Handy–Bessis bounds for the well 0.25 cosh 2x + 4 cosh x

A particle on the whole line has H = p² + V, with V = 0.25 cosh 2x + 4 cosh x and ħ = 2m = 1. Bound the lowest level, E₀.

Bounds, including derived ones, are rounded outwards (lower ones down, upper ones up). Widths and widening factors come from the printed numbers.

In z = eˣ the potential is 0.125z² + 2z + 2z⁻¹ + 0.125z⁻², and a prime is d/dx = z d/dz. The lowest state has no node, so μₜ = ∫zᵗψ dx are the moments of a positive measure. For a test function h, (H − E)h = R with
  R = −h″ + (0.125z² + 2z + 2z⁻¹ + 0.125z⁻² − E)h.
At E = E₀, ∫Rψ dx = 0. Taking h = zᵗ for any integer t gives
  0.125μₜ₊₂ + 2μₜ₊₁ − [t² + E]μₜ + 2μₜ₋₁ + 0.125μₜ₋₂ = 0
With μ₀ = 1 and μ₋ₜ = μₜ, in terms of E and μ₁,
  μ₂ = 4E − 16μ₁
  μ₃ = −16 − 64E + 263μ₁ + 8Eμ₁
  μ₄ = 255 + 1152E + 32E² − 4736μ₁ − 256Eμ₁
  μ₅ = −5232 − 23232E − 1024E² + 94967μ₁ + 6776Eμ₁ + 64E²μ₁
  μ₆ = 116608 + 522228E + 29696E² + 256E³ − 2129872μ₁ − 179200Eμ₁ − 3072E²μ₁

Their Hankel matrix must be positive, also when weighted by z. Where that fails, some h has R > 0, which the integral above forbids at E₀. At E = 5,
  h = z² − 10z + 33.4 − 10z⁻¹ + z⁻²
  h″ = 4z² − 10z − 10z⁻¹ + 4z⁻²
  R = 0.125z⁴ + 0.75z³ − 24.825z² + 127.55z − 206.75 + 127.55z⁻¹ − 24.825z⁻² + 0.75z⁻³ + 0.125z⁻⁴
R is positive for z > 0, with minimum 0.45 at z ≈ 1.00. As h > 0 too, the local energy E + R/h exceeds E, and E₀ > 5 (Barta).
At E = 5.83,
  h = z⁸ − 100z⁷ + 4200z⁶ − 95000z⁵ + 1270000z⁴ − 10430000z³ + 53400000z² − 165400000z + 277400000 − 165400000z⁻¹ + 53400000z⁻² − 10430000z⁻³ + 1270000z⁻⁴ − 95000z⁻⁵ + 4200z⁻⁶ − 100z⁻⁷ + z⁻⁸
  h″ = 64z⁸ − 4900z⁷ + 151200z⁶ − 2375000z⁵ + 20320000z⁴ − 93870000z³ + 213600000z² − 165400000z − 165400000z⁻¹ + 213600000z⁻² − 93870000z⁻³ + 20320000z⁻⁴ − 2375000z⁻⁵ + 151200z⁻⁶ − 4900z⁻⁷ + 64z⁻⁸
  R = 0.125z¹⁰ − 10.5z⁹ + 255.17z⁸ + 2010z⁷ − 207135.875z⁶ + 4173487.5z⁵ − 42098575z⁴ + 243330025z³ − 841748250z² + 1769303250z − 2265492000 + 1769303250z⁻¹ − 841748250z⁻² + 243330025z⁻³ − 42098575z⁻⁴ + 4173487.5z⁻⁵ − 207135.875z⁻⁶ + 2010z⁻⁷ + 255.17z⁻⁸ − 10.5z⁻⁹ + 0.125z⁻¹⁰
R is positive for z > 0, with minimum 18000 at z ≈ 1.00. Also h > 0, so E₀ > 5.83.
At E = 6.5,
  h = z⁵ − 40z⁴ + 650z³ − 5200z² + 21600z − 40600 + 21600z⁻¹ − 5200z⁻² + 650z⁻³ − 40z⁻⁴ + z⁻⁵
  h″ = 25z⁵ − 640z⁴ + 5850z³ − 20800z² + 21600z + 21600z⁻¹ − 20800z⁻² + 5850z⁻³ − 640z⁻⁴ + 25z⁻⁵
  R = 0.125z⁷ − 3z⁶ − 30.25z⁵ + 1552z⁴ − 17854.875z³ + 94020z² − 250818.75z + 349000 − 250818.75z⁻¹ + 94020z⁻² − 17854.875z⁻³ + 1552z⁻⁴ − 30.25z⁻⁵ − 3z⁻⁶ + 0.125z⁻⁷
R is positive for z > 0, with minimum 250 at z ≈ 0.502 and 1.99. Here h changes sign at z ≈ 0.254 and 3.94. Kept only where h < 0, so that hR < 0, the test function is a trial state of energy below E, so E₀ < 6.5.
The table has the best bounds found as more moments are used, each with an exactly checked h. Diagonalization guides the search for E. The interval's width is relative to the first excitation energy, E₁ − E₀ ≈ 3.54.

moments | matrix size | E₀ | width | seconds
z⁻² to z² | 3 | ≥ 4.2 | — | 0.02
z⁻³ to z³ | 4 | ≥ 4.2 | — | 0.02
z⁻⁴ to z⁴ | 5 | ≥ 5.0 | — | 0.02
z⁻⁵ to z⁵ | 6 | [5.0, 7.7] | 0.76 | 0.03
z⁻⁶ to z⁶ | 7 | [5.53, 7.7] | 0.61 | 0.03
z⁻⁷ to z⁷ | 8 | [5.53, 6.33] | 0.23 | 0.04
z⁻⁸ to z⁸ | 9 | [5.75, 6.33] | 0.16 | 0.04
z⁻¹⁰ to z¹⁰ | 11 | [5.85, 6.07] | 0.062 | 0.06
z⁻¹² to z¹² | 13 | [5.898, 5.98] | 0.023 | 0.07
z⁻¹⁴ to z¹⁴ | 15 | [5.916, 5.951] | 0.0099 | 0.1
z⁻¹⁶ to z¹⁶ | 17 | [5.923, 5.939] | 0.0045 | 0.1

With moments from z⁻¹⁰ to z¹⁰: leaving out the matrix weighted by z widens the interval to [4.0, 14.5], by a factor of 48.

Let E* be the lowest level for V = 0.25 cosh 2x + 2 cosh x. With test functions h,
  R = −h″ + (0.125z² + z + z⁻¹ + 0.125z⁻² − E)h
  0.125μₜ₊₂ + μₜ₊₁ − [t² + E]μₜ + μₜ₋₁ + 0.125μₜ₋₂ = 0
  μ₂ = 4E − 8μ₁
  μ₃ = −8 − 32E + 71μ₁ + 8Eμ₁
  μ₄ = 63 + 384E + 32E² − 832μ₁ − 128Eμ₁
At E = 3.4,
  h = z⁶ − 70z⁵ + 2000z⁴ − 29000z³ + 230000z² − 980000z + 2058000 − 980000z⁻¹ + 230000z⁻² − 29000z⁻³ + 2000z⁻⁴ − 70z⁻⁵ + z⁻⁶
  h″ = 36z⁶ − 1750z⁵ + 32000z⁴ − 261000z³ + 920000z² − 980000z − 980000z⁻¹ + 920000z⁻² − 261000z⁻³ + 32000z⁻⁴ − 1750z⁻⁵ + 36z⁻⁶
  R = 0.125z⁸ − 7.75z⁷ + 140.6z⁶ + 364z⁵ − 39119.875z⁴ + 469091.25z³ − 2453500z² + 6473875z − 8899700 + 6473875z⁻¹ − 2453500z⁻² + 469091.25z⁻³ − 39119.875z⁻⁴ + 364z⁻⁵ + 140.6z⁻⁶ − 7.75z⁻⁷ + 0.125z⁻⁸
R is positive for z > 0, with minimum 2000 at z ≈ 1.00. Also h > 0, so E* > 3.4.
At E = 3.74,
  h = z⁷ − 100z⁶ + 4000z⁵ − 82000z⁴ + 950000z³ − 6400000z² + 24800000z − 47840000 + 24800000z⁻¹ − 6400000z⁻² + 950000z⁻³ − 82000z⁻⁴ + 4000z⁻⁵ − 100z⁻⁶ + z⁻⁷
  h″ = 49z⁷ − 3600z⁶ + 100000z⁵ − 1312000z⁴ + 8550000z³ − 25600000z² + 24800000z + 24800000z⁻¹ − 25600000z⁻² + 8550000z⁻³ − 1312000z⁻⁴ + 100000z⁻⁵ − 3600z⁻⁶ + 49z⁻⁷
  R = 0.125z⁹ − 11.5z⁸ + 347.26z⁷ − 2275z⁶ − 78309.875z⁵ + 1772667.5z⁴ − 15484500z³ + 69295750z² − 168573250z + 226921600 − 168573250z⁻¹ + 69295750z⁻² − 15484500z⁻³ + 1772667.5z⁻⁴ − 78309.875z⁻⁵ − 2275z⁻⁶ + 347.26z⁻⁷ − 11.5z⁻⁸ + 0.125z⁻⁹
R is positive for z > 0, with minimum 12000 at z ≈ 0.537 and 1.86. Here h changes sign at z ≈ 0.173 and 5.77, so E* < 3.74.
Moments from z⁻¹⁶ to z¹⁶ put E* in [3.5911, 3.603], and E* − E₀ in [−2.3479, −2.3200].